An off-centre donor in a parabolic well and a perpendicular magnetic field

The confinement has ω_z = 0.5, and B = 3 lies along z. In effective atomic units and without spin, H = ½(p + A)² + 0.125(z − 2)² − 1/r, with A = (−1.5y, 1.5x, 0). Enclose E, the lowest level with L_z = m = −2, in the 3D continuum.

Bounds, including intermediate ones, are rounded outwards (lower ones down, upper ones up), and each ε up to which W ≥ 0 is proved is rounded down. Gaps and percentages come from the printed numbers.

In this sector H = H₀ − 1/r with H₀ = ½p² + 1.125ρ² + 0.125z² − ½z − 2.5, where ρ² = x² + y². Its transverse frequency is 1.5. Its spectrum in the sector starts at E₀ = 3·1.5 + 0.5·0.5 − 3 = 1.75.

Dropping the harmonic terms leaves the Coulomb level n = 3, so E ≥ −1/18 − 3. By the diamagnetic inequality, 0.27(p + A)² − 1/r ≥ −0.5/0.54. The rest of H is at least 0.8595, so E ≥ −0.0665. The tangent 1.125ρ² ≥ 2.923 − 1.89875/ρ² turns |m| = 2 into 0.45 and n into 1.45, so dropping the well in z, E ≥ −0.3149. Giving 0.07p² to the attraction puts its level n = 3 at −(1/18)/0.14. Then H₀ − 0.07p² starts at 4.75·√0.86 − 3 ≥ 1.4049. Together, E ≥ 1.0080. From above, the trial function r² e^(−λr) with nℓ = 3d has ⟨H⟩ = 0.5λ² − (1/3)λ − 2.5 + 13.75/λ², and λ = 2.4 gives E ≤ 1.9672.

To prove E ≥ ε, show that H − ε has no negative eigenvalue. For a share t of the kinetic energy, write H − ε = [t(p² + λ²)/2 − 1/r] + W. The bracket is diagonal in the Sturmians, which are Coulomb functions with the common exponent λ and ⟨1/r⟩ = 1. Its entries are tλn − 1, with n = radial nodes + ℓ + 1, so only the first few are negative. If W ≥ 0, then W ≥ WP(PWP)⁻¹PW for any projector P (Aronszajn), and with P on a few Sturmians that leaves a finite matrix. For one function φ, with w = ⟨s, Wφ⟩ on each Sturmian s, the determinant changes sign, so that one negative eigenvalue is lifted, if ⟨φ, Wφ⟩ + Σw²/(tλn − 1) < 0. Sturmians left out of a table have w = 0.

Take t = 0.115, λ = 2.5 and ε = 1.1. Then H₀ − 0.0575p² starts at 4.75·√0.885 − 3 ≥ 1.4685. That is at least ε + tλ²/2 = 1.459375, so W ≥ 0. For the single Sturmian φ with nℓ = 3d,
  Wφ = [6.6375/r − 6.725 + 1.125ρ² + 0.125z² − ½z]φ.
The table has each operator's element between s and φ at λ = 1. By scaling, w is their sum with the weights −6.725/2.5 = −2.69, 1.125/2.5³ = 0.072, 0.125/2.5³ = 0.008 and −0.5/2.5² = −0.08, plus 6.6375 for s = φ.
s (nℓ) | overlap | ρ² | z² | z | w | tλn − 1 | w²/(tλn − 1)
3d | 3 | 36 | 6 | 0 | 1.2075 | −0.1375 | −10.604
4d | −√6/2 | −18√6 | −3√6 | 0 | 0.061237 | 0.15 | 0.025000
4f | 0 | 0 | 0 | 2√6 | −0.39192 | 0.15 | 1.0240
5d | 0 | 36√21/7 | 6√21/7 | 0 | 1.7283 | 0.4375 | 6.8275
5f | 0 | 0 | 0 | −√3 | 0.13856 | 0.4375 | 0.043883
5g | 0 | −30√7/7 | 30√7/7 | 0 | −0.72569 | 0.4375 | 1.2037
6d | 0 | −9√14/7 | −3√14/14 | 0 | −0.35278 | 0.725 | 0.17166
6g | 0 | 3√70/7 | −3√70/7 | 0 | 0.22948 | 0.725 | 0.072636
The last column and ⟨φ, Wφ⟩ = 1.2075 add up to −0.028 < 0. That lifts the bracket's only negative entry, so E ≥ 1.1.

Now P takes all Sturmians with n ≤ N. The upper bound is Rayleigh–Ritz's in the same shells, with its own λ, and both are checked in interval arithmetic.
N | functions | λ | t | lower | upper | gap/binding | seconds, given λ
3 | 1 | 2.6 | 0.11 | 1.10 | 1.97 | 1.8 | 0.01
4 | 3 | 3.5 | 0.071 | 1.14 | 1.73 | 1.2 | 0.01
5 | 6 | 2.8 | 0.089 | 1.184 | 1.52 | 0.68 | 0.01
7 | 15 | 4 | 0.0504 | 1.224 | 1.36 | 0.27 | 0.01
9 | 28 | 4 | 0.0484 | 1.2459 | 1.291 | 0.091 | 0.02
12 | 55 | 4 | 0.0477 | 1.2534 | 1.2607 | 0.015 | 0.02
16 | 105 | 4 | 0.04762 | 1.254498 | 1.25482 | 6.5e-4 | 0.08
22 | 210 | 5 | 0.03326 | 1.2545473 | 1.2545540 | 1.4e-5 | 0.2
30 | 406 | 5 | 0.033 | 1.254552335 | 1.254552356 | 4.2e-8 | 0.2
The binding energy obeys 0.495447644 ≤ E₀ − E ≤ 0.495447665, and relative gaps use its lower end. The earlier lower bounds fall short of the best upper one by 870% (free atom), 267% (diamagnetic inequality), 317% (tangent), 50% (shared kinetic energy) and 31% (one-function projection).

Keeping only the lowest angular momenta, at N = 22 and the same λ, with t searched afresh:
max ℓ | its weight in ψ at N = 30 (uncertified) | lower | upper
2 | 0.4439 | 0.98 | 1.68
3 | 0.2016 | 1.12 | 1.60
4 | 0.1648 | 1.198 | 1.45
5 | 0.0888 | 1.224 | 1.39
6 | 0.0514 | 1.239 | 1.334

At N = 22 and λ = 5, a small t leaves more Sturmians with tλn < 1, and a large t makes W ≥ 0 fail sooner:
t | 1/(tλ) | W ≥ 0 is proved up to ε = | lower
0.003 | 66.7 | 1.7053 | none found
0.008 | 25.0 | 1.6309 | none found
0.02 | 10.0 | 1.4522 | 1.254470
0.03326 | 6.01 | 1.25458 | 1.2545473
0.066 | 3.03 | 0.7655 | 0.765

The best Ritz function's moments (uncertified), with the first trial's in brackets, are ⟨1/r⟩ ≈ 0.551 (0.800), ⟨ρ²⟩ ≈ 1.93 (2.08), ⟨z²⟩ ≈ 2.88 (0.347) and ⟨z⟩ ≈ 1.38 (0).

Other levels, bounded the same way:
sector | level | lower | upper | level − E ≥ | ≤
m = 0 | 1 | 0.79531 | 0.79532 | −0.45925 | −0.45923
m = −1 | 1 | 1.15709 | 1.15710 | −0.09747 | −0.09745
m = −3 | 1 | 1.30665 | 1.30666 | 0.05209 | 0.05211

The sector's lowest level of H + gz is concave in g, and its slope is the mean ⟨z⟩. So the chords between lower bounds at ±g and E ≤ 1.254552356 enclose that mean.
g | lower at g | lower at −g | mean ≥ | ≤
0.1 | 1.373752567 | 1.096477128 | 1.19 | 1.59
0.01 | 1.268116301 | 1.240599617 | 1.356 | 1.396
0.002 | 1.257296021 | 1.251793100 | 1.3718 | 1.3797